Contact forces on a line: energy bounds for AABB and AAABB with masses 3 : 2

Particles on a continuous line, at zero total momentum, have H = Σpᵢ²/2mᵢ − Σgᵢⱼ δ(xᵢ − xⱼ), with ħ = 1, masses m_A = 3 and m_B = 2, and couplings g_AA = −1, g_AB = 4 and g_BB = 3. Like particles are bosons. Bound the bottom E of the spectrum of AABB and AAABB, and test its stability.

Bounds given as decimals are rounded outwards (lower ones down, upper ones up), and decimal values of ε down. Percentages come from the printed numbers.

Pairs. If the kinetic energy is shared out as Σaᵢⱼpᵢⱼ², with pᵢⱼ conjugate to xᵢ − xⱼ, each attractive pair contributes at least −g²/4a. With μ the reduced mass, the naive a = 1/[2μ(N − 1)], for N particles, drops the pairs' overall motion, and Hall and Post's a = (mᵢ + mⱼ)/(2μΣm) does not. Their optimized version also mixes spectators' momenta into each pᵢⱼ (particles are numbered alphabetically). Percentages are gaps to the best upper bound, relative to its size.
For AABB, the attractive pairs AB and BB get a = (5/36, 1/6) and E ≥ 4 × (−144/5) − 27/2 = −1287/10 (123%), or a = (5/24, 1/5) and E ≥ 4 × (−96/5) − 45/4 = −1761/20 (52%). With p₁₃ = (p₁ − p₃)/2 − (5/76)p₂ + (3/76)p₄ and p₃₄ = (p₃ − p₄)/2, the shares can be a = (0.26023, 0.19705), rounded down, and E ≥ −72.91 (26%).
For AAABB, the attractive pairs AB and BB get a = (5/48, 1/8) and E ≥ 6 × (−192/5) − 18 = −1242/5 (205%), or a = (25/156, 2/13) and E ≥ 6 × (−624/25) − 117/8 ≥ −164.39 (102%). With p₁₄ = (p₁ − p₄)/2 − (8/83)(p₂ + p₃) − (1/83)p₅ and p₄₅ = (p₄ − p₅)/2, the shares can be a = (0.23422, 0.16538), rounded down, and E ≥ −116.08 (42%).

Orderings. Cut space into the orderings of the particles, and split each contact's g into shares y and y′ for the two orderings that meet there. In one ordering, give the particles numbers u that step up by y from left to right. Completing the squares |∂ᵢΨ + 2mᵢuᵢΨ|², with Σmu shifted to 0, absorbs those shares and leaves the energy ε = −2[Σmu² − (Σmu)²/Σm], so E ≥ min ε. One choice is y = g/2. Another is Barta's, 2mᵢuᵢ = −∂ᵢ ln ψ for ψ = exp(−Σκᵢⱼ|xᵢ − xⱼ|) with κ = μg, and then ε is ψ's local energy. Mirror images are counted together.
For AABB, κ = −3/2 (AA), 24/5 (AB) and 3 (BB).
ordering | ε for y = g/2 | 2mu from ψ | its ε
AABB | −141/4 | −81/10, −111/10, 33/5, 63/5 | −1641/20
ABAB | −496/5 | −81/10, −3, −3/2, 63/5 | −213/4
ABBA | −381/4 | −81/10, −3, 3, 81/10 | −26.37
BAAB | −101/4 | −63/5, 3/2, −3/2, 63/5 | −80.13
Halving is limited by ABAB, where u = (0, 2, 4, 6) and E ≥ −2[128 − 28²/10] = −496/5 (72%). Barta's choice is limited by AABB, and gives E ≥ −1641/20 (42%).
For AAABB, κ = −3/2 (AA), 24/5 (AB) and 3 (BB).
ordering | ε for y = g/2 | 2mu from ψ | its ε
AAABB | −462/13 | −33/5, −48/5, −63/5, 57/5, 87/5 | −7863/50
AABAB | −1607/13 | −33/5, −48/5, 9/5, −3, 87/5 | −5031/50
AABBA | −1542/13 | −33/5, −48/5, 9/5, 39/5, 33/5 | −459/10
ABAAB | −1172/13 | −33/5, −39/5, 0, −3, 87/5 | −4983/50
ABABA | −224 | −33/5, −39/5, 0, 39/5, 33/5 | −2247/50
BAAAB | −21 | −87/5, 3, 0, −3, 87/5 | −7719/50
Halving is limited by ABABA, where u = (0, 2, 4, 6, 8) and E ≥ −2[320 − 52²/13] = −224 (175%). Barta's choice is limited by AAABB, and gives E ≥ −7863/50 (93%).

Best shares. Maximizing min ε, with y + y′ ≥ g at each contact, is a convex problem, whose solution is rounded here. The last column compares its multipliers with the orderings' probabilities in the best one-term trial state, each rounded so that they add up to 1. For AABB:
ordering | y | ε | probability
AABB | −0.5, 2.85, 1.5 | −59.12 | 0.308 / 0.264
ABAB | 1.05, 1.15, 2.62 | −59.11 | 0.350 / 0.365
ABBA | 1.38, 1.5, 1.38 | −58.95 | 0.163 / 0.219
BAAB | 2.95, −0.5, 2.95 | −59.07 | 0.179 / 0.152
So E ≥ −59.12, and with six decimals in y, E ≥ −59.08 (2.3%, 0.06 s).
For AAABB:
ordering | y | ε | probability
AAABB | −0.5, −0.5, 3.52, 1.5 | −86.22 | 0.177 / 0.123
AABAB | −0.5, 1.81, 0.48, 3.22 | −86.06 | 0.204 / 0.182
AABBA | −0.5, 2.21, 1.5, 0.78 | −86.48 | 0.210 / 0.272
ABAAB | 0.27, 2.19, −0.5, 3.55 | −86.32 | 0.207 / 0.203
ABABA | 0.45, 1.79, 1.79, 0.45 | −85.85 | 0.110 / 0.152
BAAAB | 3.73, −0.5, −0.5, 3.73 | −86.47 | 0.092 / 0.068
So E ≥ −86.48, and with six decimals in y, E ≥ −86.24 (5.9%, 0.03 s).

Upper bounds. The state exp(−Σ c × gap between neighbours) is continuous if each rate c depends only on the two groups that the gap separates, and an ordering then has weight Π1/c, as does its mirror image.
For AABB, ψ has c = 81/10 (A|ABB), 63/5 (B|AAB), 96/5 (AA|BB) and 111/10 (AB|AB), and the weighted mean of its unrounded ε gives E ≤ −54.88. Rates (10, 12, 18, 13) give −57.17, and a sum of six such terms gives −57.76 (2.0 s).
For AAABB, ψ has c = 33/5 (A|AABB), 87/5 (B|AAAB), 81/5 (AA|ABB), 72/5 (AB|AAB) and 144/5 (BB|AAA), and the weighted mean of its ε gives E ≤ −73.58. Rates (10, 15, 19, 17, 25) give −80.85, and a sum of six such terms gives −81.47 (2.2 s).

Result. The same method bounds the fragments, whose energies are the break-up thresholds. For AABB, −59.08 ≤ E ≤ −57.76. The thresholds obey E(ABB) ≥ −31.02, E(AAB) ≥ −19.26, E(AB) + E(AB) ≥ −19.20 and E(BB) + E(AA) ≥ −4.50, so AABB is stable by at least 26. For AAABB, −86.24 ≤ E ≤ −81.47. The thresholds obey E(AABB) ≥ −59.08, E(ABB) + E(AA) ≥ −31.02, E(AAB) + E(AB) ≥ −28.86 and E(AAAB) ≥ −28.13, and the rest are no lower than the last, so AAABB is stable by at least 22.